The monomer–dimer gas on a two-dimensional net with coordination 2, 3 and 4

The infinite net has sites A, B, C and D in each cell (r₁,r₂). The bonds are A–C, A–C(−1,0), A–C(0,−1), B–C, B–D, B–D(0,−1) and their translates, where a bare letter means cell 0. Dimers cover bonds, no two sharing a site, with activity z = 1/2. Bound the pressure p = lim (ln Z)/N per site.

Bounds are rounded outwards (lower ones down, upper ones up). Gaps and percentages come from the printed numbers.

By Heilmann–Lieb the matching polynomial's roots are real, with squares x ≤ 4(4 − 1) = 12. So p is the mean of g(x) = ½ ln(1 + (1/2)x), whose derivatives alternate in sign. By Godsil, ⟨xᵏ⟩ counts closed walks of length 2k on the tree of self-avoiding paths.

From A, the paths of 1, 2, … steps number 3, 9, 18, 42, 84, and the closed walks of 2, 4, … steps 3, 3² + 3×3 = 18, 3³ + 2×3×9 + 3×3² + 18 = 126, then 942 and 7314.
From B, the paths of 1, 2, … steps number 3, 5, 10, 26, 52, and the closed walks of 2, 4, … steps 3, 3² + 3 + 2×1 = 14, 3³ + 2×3×5 + 3² + 2×1² + 10 = 78, then 486 and 3282.
From C, the paths of 1, 2, … steps number 4, 8, 20, 40, 92, and the closed walks of 2, 4, … steps 4, 4² + 4×2 = 24, 4³ + 2×4×8 + 4×2² + 20 = 164, then 1200 and 9168.
From D, the paths of 1, 2, … steps number 2, 4, 8, 16, 44, and the closed walks of 2, 4, … steps 2, 2² + 2×2 = 8, 2³ + 2×2×4 + 2×2² + 8 = 40, then 228 and 1428.
With two rings of 6 bonds per cell, the mean first departs from that on the tree of all non-reversing paths at k = 6: 40894 − 12×2/4 = 40888.

For k = 0, 1, …, the moments mₖ = ⟨xᵏ⟩ begin 1, 3, 16, 102, 714, 5298, 40888, 324446. The means of (12 − x)xᵏ begin 9, 20, 90, 510, 3270, 22688.

A Gauss, Radau or Lobatto rule replaces the spectrum by a few weighted nodes with the same moments up to order K, fixing none, one or both ends of x's range as nodes. The others are the roots of a polynomial that is orthogonal under the weight which vanishes at those ends. The rule integrates a Hermite interpolant of g, whose remainder has one sign, so rules with a node at 0 give lower bounds and the others upper bounds.
K = 1: Lobatto gives (3/4) g(0) + (1/4) g(12), so p ≥ 0.243.
   Gauss gives g(3), so p ≤ 0.459.
K = 2: Radau gives (7/16) g(0) + (9/16) g(16/3), so p ≥ 0.365.
   Radau gives (81/88) g(20/9) + (7/88) g(12) ≈ 0.3439 + 0.0774, so p ≤ 0.422.
K = 3: Lobatto gives (41/108) g(0) + (16/27) g(9/2) + (1/36) g(12) ≈ 0 + 0.349 + 0.027, so p ≥ 0.376.
   Gauss, from the roots of 7x² − 54x + 50, gives 0.6541 g((27 − √379)/7) + 0.3459 g((27 + √379)/7) ≈ 0.141 + 0.253, so p ≤ 0.394.
K = 4: Radau, from the roots of 5x² − 51x + 102, gives (29/102) g(0) + 0.49506 g((51 − √561)/10) + 0.2206 g((51 + √561)/10) ≈ 0 + 0.2131 + 0.1715, so p ≥ 0.3846.
   Radau, from the roots of 41x² − 279x + 210, gives 0.59170 g(0.86184) + 0.397816 g(5.94304) + (29/2766) g(12) ≈ 0.10601 + 0.27432 + 0.01020, so p ≤ 0.3906.
K = 5: Lobatto, from the roots of 7x² − 65x + 114, gives (89/342) g(0) + 0.46884 g((65 − √1033)/14) + 0.26703 g((65 + √1033)/14) + (2/513) g(12) ≈ 0 + 0.18200 + 0.19990 + 0.00379, so p ≥ 0.3856.
   Gauss, from the roots of 29x³ − 363x² + 1110x − 480, gives 0.4618 g(0.5159) + 0.3872 g(4.020) + 0.1510 g(7.981) ≈ 0.0530 + 0.2133 + 0.1214, so p ≤ 0.3877.
K = 6: Radau, from the roots of 240x³ − 3535x² + 14601x − 14802, gives 0.2080 g(0) + 0.3756434 g(1.507907) + 0.3034227 g(4.937503) + 0.1129215 g(8.283757) ≈ 0 + 0.1055318 + 0.1886978 + 0.0924499, so p ≥ 0.38667.
   Radau, from the roots of 5340x³ − 62489x² + 174771x − 66090, gives 0.4322 g(0.4468) + 0.38292 g(3.6350) + 0.183542 g(7.62023) + 0.001362 g(12) ≈ 0.04357 + 0.19832 + 0.14415 + 0.00133, so p ≤ 0.38737.

Gaps are relative to the last row's midpoint, p ≈ 0.387, and some odd K are skipped.
K | p ≥ | p ≤ | gap/p
6 | 0.38667 | 0.38737 | 0.18%
7 | 0.38679 | 0.38704 | 0.065%
8 | 0.386904 | 0.386994 | 0.023%
10 | 0.386932 | 0.386945 | 0.0034%
12 | 0.3869369 | 0.3869386 | 0.00044%
14 | 0.38693743 | 0.38693768 | 6.5×10⁻⁵%
These rules and 16 exact moments took 0.4 s. The Mayer series begins 3/4 − 1 + 17/8 − 357/64 ≈ −3.703, with growing terms. At K = 8, knowing only x ≤ 24 gives p ≤ 0.387015, and having no ceiling p ≤ 0.387036, which multiply the gap by 1.2 and 1.5.

The covered share of the sites is ρ = ⟨zx/(1 + zx)⟩. Its derivatives in x alternate too, and the rules without the top node are Padé approximants. These are the first few.
ρ ≤ 3z/(1 + 3z) = 0.6000
ρ ≥ 9z/(3 + 16z) ≥ 0.4090
ρ ≤ (21z + 50z²)/(7 + 54z + 50z²) ≤ 0.4947
ρ ≥ (15z + 73z²)/(5 + 51z + 102z²) ≥ 0.4598
ρ ≤ (87z + 625z² + 480z³)/(29 + 363z + 1110z² + 480z³) ≤ 0.4740
K = 14 gives 0.4699723 ≤ ρ ≤ 0.4699754. The Bethe approximation, which ignores rings, gives p ≈ 0.386923, and that lies 0.0037% of p below the lower bound.